What does it cost to align the spins of Au¹⁷⁺?

The gold ion Au¹⁷⁺ has 62 electrons and a fixed nucleus, with H = Σᵢ(−½∇ᵢ² − 79/rᵢ) + W (continuum, nonrelativistic, atomic units), where W sums 1/rᵢⱼ over 1891 pairs. Bound the lowest energy E(S) at total spin S = 0, 5, 9, 14, 19, 23, 26, 30 and 31, and compare it with the ground state's, E₀.

Bounds, including those on the percentage cost of full polarization, are rounded outwards (lower ones down, upper ones up). Gaps and percentages come from the printed numbers.

The Hartree–Fock determinant [Kr] 4d¹⁰ 4f¹⁴ 5s² ¹S gives E₀ ≤ −17765. A multiplet of spin S or more has a component with 31 + S electrons up and 31 − S down, which fill levels separately. Without W, shell n holds n² of each at −3120.5/n²:

S | up, by shell | down, by shell | Σ 1/(2n²) | E(S) ≥
0 | 1 + 4 + 9 + 16 + 1 | 1 + 4 + 9 + 16 + 1 | 101/25 | −25214
5 | 1 + 4 + 9 + 16 + 6 | 1 + 4 + 9 + 12 | 799/200 | −24933
9 | 1 + 4 + 9 + 16 + 10 | 1 + 4 + 9 + 8 | 79/20 | −24652
14 | 1 + 4 + 9 + 16 + 15 | 1 + 4 + 9 + 3 | 623/160 | −24301
19 | 1 + 4 + 9 + 16 + 20 | 1 + 4 + 7 | 341/90 | −23647
23 | 1 + 4 + 9 + 16 + 24 | 1 + 4 + 3 | 547/150 | −22759
26 | 1 + 4 + 9 + 16 + 25 + 2 | 1 + 4 | 127/36 | −22017
30 | 1 + 4 + 9 + 16 + 25 + 6 | 1 | 37/12 | −19244
31 | 1 + 4 + 9 + 16 + 25 + 7 | 0 | 187/72 | −16210

This already excludes S = 31 for the ground state. Smearing the 62 electrons to Gaussians of width s lowers their repulsion, and their difference from a screening charge (charges q shaped like exp(−r²/a²)) has a positive Coulomb energy. Dropping that square gives Onsager's inequality W ≥ Σᵢu(rᵢ) − D, with u(r) = maxₛ[Σq erf(r/√(a² + s²))/r − 1/(√(2π)s)] and D = ΣΣqq′/√(π(a² + a′²)). That leaves independent electrons, whose lowest levels we add up. In −½∇² − 79/r + u with no condition on the spin, (q, a) = (1.8, 0.019), (6.8, 0.056), (17, 0.15), (35.7, 0.4) gives D ≤ 6176.09 and, per electron, the lower bounds 1s² −2723.98, 2s² −470.87, 2p⁶ −454.72, 3s² −122.51, 3p⁶ −114.66, 3d¹⁰ −99.70, 4s² −37.74, 4p⁶ −34.26, 4d¹⁰ −27.73, 4f¹⁴ −18.81, 5s² −16.46, so E₀ ≥ −11902.60 − 6176.09 ≥ −18079.

Refitting the screening for each S, and taking a determinant of that spin, brackets each excitation energy:

S | determinant | E(S) ≤ | E(S) ≥ | E(S) − E₀
0 | [Kr] 4d¹⁰ 4f¹⁴ 5s² | −17765 | −18079 | 0 to 314
5 | [Kr] 4d¹⁰ 4f¹⁰ 5s 5p³ 5d² | −17746 | −18055 | 0 to 333
9 | [Kr] 4d⁹ 4f⁷ 5s 5p³ 5d⁵ 5f | −17705 | −18007 | 0 to 374
14 | [Ar] 3d¹⁰ 4s² 4p⁵ 4d⁵ 4f⁷ 5s 5p³ 5d⁵ 5f⁶ | −17596 | −17886 | 0 to 483
19 | [Ar] 3d⁸ 4s 4p³ 4d⁵ 4f⁷ 5s 5p³ 5d⁵ 5f⁷ 6s 6p³ | −17299 | −17570 | 195 to 780
23 | [Ne] 3s² 3p⁵ 3d⁵ 4s 4p³ 4d⁵ 4f⁷ 5s 5p³ 5d⁵ 5f⁷ 5g⁴ 6s 6p³ | −16846 | −17095 | 670 to 1233
26 | [Ne] 3s 3p³ 3d⁵ 4s 4p³ 4d⁵ 4f⁷ 5s 5p³ 5d⁵ 5f⁷ 5g⁷ 6s 6p³ | −16449 | −16679 | 1086 to 1630
30 | 1s² 2s 2p³ 3s 3p³ 3d⁵ 4s 4p³ 4d⁵ 4f⁷ 5s 5p³ 5d⁵ 5f⁷ 5g⁹ 6s 6p³ 6d² | −14444 | −14621 | 3144 to 3635
31 | 1s 2s 2p³ 3s 3p³ 3d⁵ 4s 4p³ 4d⁵ 4f⁷ 5s 5p³ 5d⁵ 5f⁷ 5g⁹ 6s 6p³ 6d³ | −11636 | −11784 | 5981 to 6443

Here are the certificates for four of these rows. For S = 14, (q, a) = (2.8, 0.023), (11, 0.08), (23.5, 0.22), (24.2, 0.65) and D ≤ 5610.81 (the unrounded sum of self-energies near 136, 603, 1001, 359 and cross terms near 418, 336, 118, 1246, 459, 935). For S = 19, (q, a) = (2.7, 0.023), (9.4, 0.074), (23.1, 0.21), (26.3, 0.71) and D ≤ 5237.75 (the unrounded sum of self-energies near 126, 476, 1014, 389 and cross terms near 370, 333, 113, 1100, 391, 926). For S = 26, (q, a) = (2.5, 0.022), (9.4, 0.072), (17.6, 0.23), (31.9, 0.66) and D ≤ 4649.32 (the unrounded sum of self-energies near 113, 490, 537, 615 and cross terms near 352, 215, 136, 775, 510, 906). For S = 31, (q, a) = (2.5, 0.035), (8.9, 0.11), (20.6, 0.3), (29.5, 0.72) and D ≤ 3863.68 (the unrounded sum of self-energies near 71.2, 287, 564, 482 and cross terms near 217, 192, 115, 647, 407, 879). Lower bounds on the filled levels:

subshell | S = 14 | S = 19 | S = 26 | S = 31
1s | 1↑ 1↓ −2737.80 | 1↑ 1↓ −2750.26 | 1↑ 1↓ −2776.46 | 1↑ −2863.84
2s | 1↑ 1↓ −483.21 | 1↑ 1↓ −494.45 | 1↑ 1↓ −517.77 | 1↑ −561.42
2p | 3↑ 3↓ −467.34 | 3↑ 3↓ −478.82 | 3↑ 3↓ −502.93 | 3↑ −553.20
3s | 1↑ 1↓ −133.95 | 1↑ 1↓ −141.87 | 1↑ −156.62 | 1↑ −174.17
3p | 3↑ 3↓ −126.19 | 3↑ 3↓ −134.36 | 3↑ −149.88 | 3↑ −169.29
3d | 5↑ 5↓ −111.31 | 5↑ 3↓ −120.20 | 5↑ −137.67 | 5↑ −159.65
4s | 1↑ 1↓ −45.81 | 1↑ −50.39 | 1↑ −56.01 | 1↑ −62.60
4p | 3↑ 2↓ −42.31 | 3↑ −46.94 | 3↑ −52.76 | 3↑ −59.87
4d | 5↑ −35.79 | 5↑ −40.56 | 5↑ −46.88 | 5↑ −54.52
4f | 7↑ −27.16 | 7↑ −32.14 | 7↑ −39.43 | 7↑ −46.90
5s | 1↑ −19.26 | 1↑ −21.15 | 1↑ −22.77 | 1↑ −25.21
5p | 3↑ −17.76 | 3↑ −19.60 | 3↑ −21.23 | 3↑ −23.77
5d | 5↑ −15.05 | 5↑ −16.80 | 5↑ −18.46 | 5↑ −21.01
5f | 6↑ −11.72 | 7↑ −13.32 | 7↑ −14.93 | 7↑ −17.13
5g | empty | empty | 7↑ −10.83 | 9↑ −12.32
6s | empty | 1↑ −11.03 | 1↑ −11.60 | 1↑ −12.41
6p | empty | 3↑ −10.33 | 3↑ −10.90 | 3↑ −11.72
6d | empty | empty | empty | 3↑ −10.44

So E(14) ≥ −12274.55 − 5610.81 ≥ −17886, E(19) ≥ −12332.04 − 5237.75 ≥ −17570, E(26) ≥ −12028.73 − 4649.32 ≥ −16679 and E(31) ≥ −7919.51 − 3863.68 ≥ −11784. As −17570 > −17765, every ground state of Au¹⁷⁺ has S ≤ 18. S = 14 is not excluded: its determinant is 169 above the best one, but its gap is 290. Between neighbouring rows the bounds prove E(14) < E(19), E(19) < E(23), E(23) < E(26), E(26) < E(30) and E(30) < E(31).

Each gap, split by evaluating the steps in the determinant, against its exchange energy X (uncertified):

S | gap | smearing loss | dropped square | the rest | X | gap/X
0 | 314 | 136 | 175 | 3 | 326 | 0.96
5 | 309 | 134 | 171 | 4 | 322 | 0.96
9 | 302 | 131 | 168 | 3 | 319 | 0.95
14 | 290 | 125 | 162 | 3 | 317 | 0.91
19 | 271 | 116 | 152 | 3 | 309 | 0.88
23 | 249 | 105 | 141 | 3 | 300 | 0.83
26 | 230 | 95 | 132 | 3 | 298 | 0.77
30 | 177 | 71 | 104 | 2 | 276 | 0.64
31 | 148 | 54 | 92 | 2 | 257 | 0.58

From S = 0 to 31 the antiparallel pairs, which no Fermi hole keeps apart, go from 961 to 0, and the smearing loss from 42% to 21% of X. Full polarization costs between 33.6% and 35.7% of the total binding energy.